Effective mass along ∇x from the ground state's density, in a body-centred tetragonal lattice with space group I4/mmm

In the infinite continuum, H = −∇² + (∇²√ρ)/√ρ has ground state √ρ, where

ρ = 1 − 0.4 C₁
C₁ = cos x cos z + cos y cos z

The coordinates are the phases of the reciprocal basis vectors, in which ∇² = ∂x² + ∂y² + 0.75∂z². For small k along ∇x the lowest band is φ|k|². Bound φ = m/m*, which is also a mean-field condensate's superfluid fraction at this density.

Bounds are rounded outwards (lower ones down, upper ones up). Percentages come from the printed numbers.

For periodic u, the state √ρ exp(iκ(x + u)) has energy κ²J, where J = ⟨ρ|∇(x + u)|²⟩ is a mean over the cell. The best u is exact to order κ², so φ = min J. Term by term, 0.2 ≤ ρ ≤ 1.8, so φ ≥ 0.2. By Cauchy–Schwarz, any conserved current also gives a lower bound. A uniform one gives φ ≥ 1/⟨1/ρ⟩ ≥ 0.89, and straight streamlines (Leggett) the mean of each line's harmonic mean, φ ≥ 0.95. At fixed x, ρ averages to 1, so no u(x) improves on φ ≤ 1.

Any u has a residual r = ∇·ρ∇(x + u), and correcting it would lower J by exactly ⟨r (−∇·ρ∇)⁻¹ r⟩. Replacing ρ there by its extremes puts the minimum between J − R/0.2 and J − R/1.8, where R = ⟨r (−∇²)⁻¹ r⟩. These five waves are needed, with −∇²f = tf:

wave | t | mean square
f₁ = sin x cos z | 1.75 | 1/4
f₂ = sin x cos y | 2 | 1/4
f₃ = sin 2x | 4 | 1/2
f₄ = sin x cos y cos 2z | 5 | 1/8
f₅ = sin 2x cos 2z | 7 | 1/4

∇x·∇C₁ = −f₁. So u = 0 has r = 0.4 f₁ and R = 0.4²×(1/4)/1.75 ≈ 0.02286, giving 0.885 ≤ φ ≤ 0.988, which gains nothing from below. Next vary u in f₁.

−∇·(C₁∇f₁) = (1/2) f₂ + (1/2) f₃ + (5/4) f₄ + (7/8) f₅

With coefficient c₁, J = 1 − 0.2 c₁ + 0.4375 c₁². Near its minimum, u = 0.23 f₁ has J ≈ 0.97714 and
r = −0.0025 f₁ + 0.046 f₂ + 0.046 f₃ + 0.115 f₄ + 0.0805 f₅.
Then R ≈ 0.00109 (its largest parts being 30% from f₄, 24% from f₃ and 24% from f₂), so 0.9716 ≤ φ ≤ 0.9766. The best u has the symmetry of ∇x·∇ρ, and all such waves up to a cutoff give:

symmetrized waves in u | J ≤ | φ ≥ | φ ≤ | width/(1 − φ) | time
1 with t ≤ 1.75 | 0.9772 | 0.9717 | 0.9766 | 20% | 1 ms
3 with t ≤ 4 | 0.9767 | 0.9735 | 0.9763 | 12% | 5 ms
7 with t ≤ 7 | 0.97592 | 0.97559 | 0.97589 | 1.2% | 0.9 ms
17 with t ≤ 13 | 0.975844 | 0.975787 | 0.975838 | 0.21% | 1 ms
38 with t ≤ 23 | 0.9758285 | 0.9758229 | 0.9758279 | 0.021% | 6 ms
85 with t ≤ 40 | 0.97582680 | 0.97582655 | 0.97582677 | 0.00091% | 3 ms

So 1.02477205 ≤ m*/m ≤ 1.02477229. Second order in ρ − 1 gives 1 − 0.02286, which is provably too high, by about 5.4% of 1 − φ. Along ∇z, φ lies in [0.9633, 0.9634], so that direction is heavier.

Changing the modulation gives:

ρ | second order | certified φ
1 − 0.2 C₁ | 0.9943 | [0.9942, 0.9943]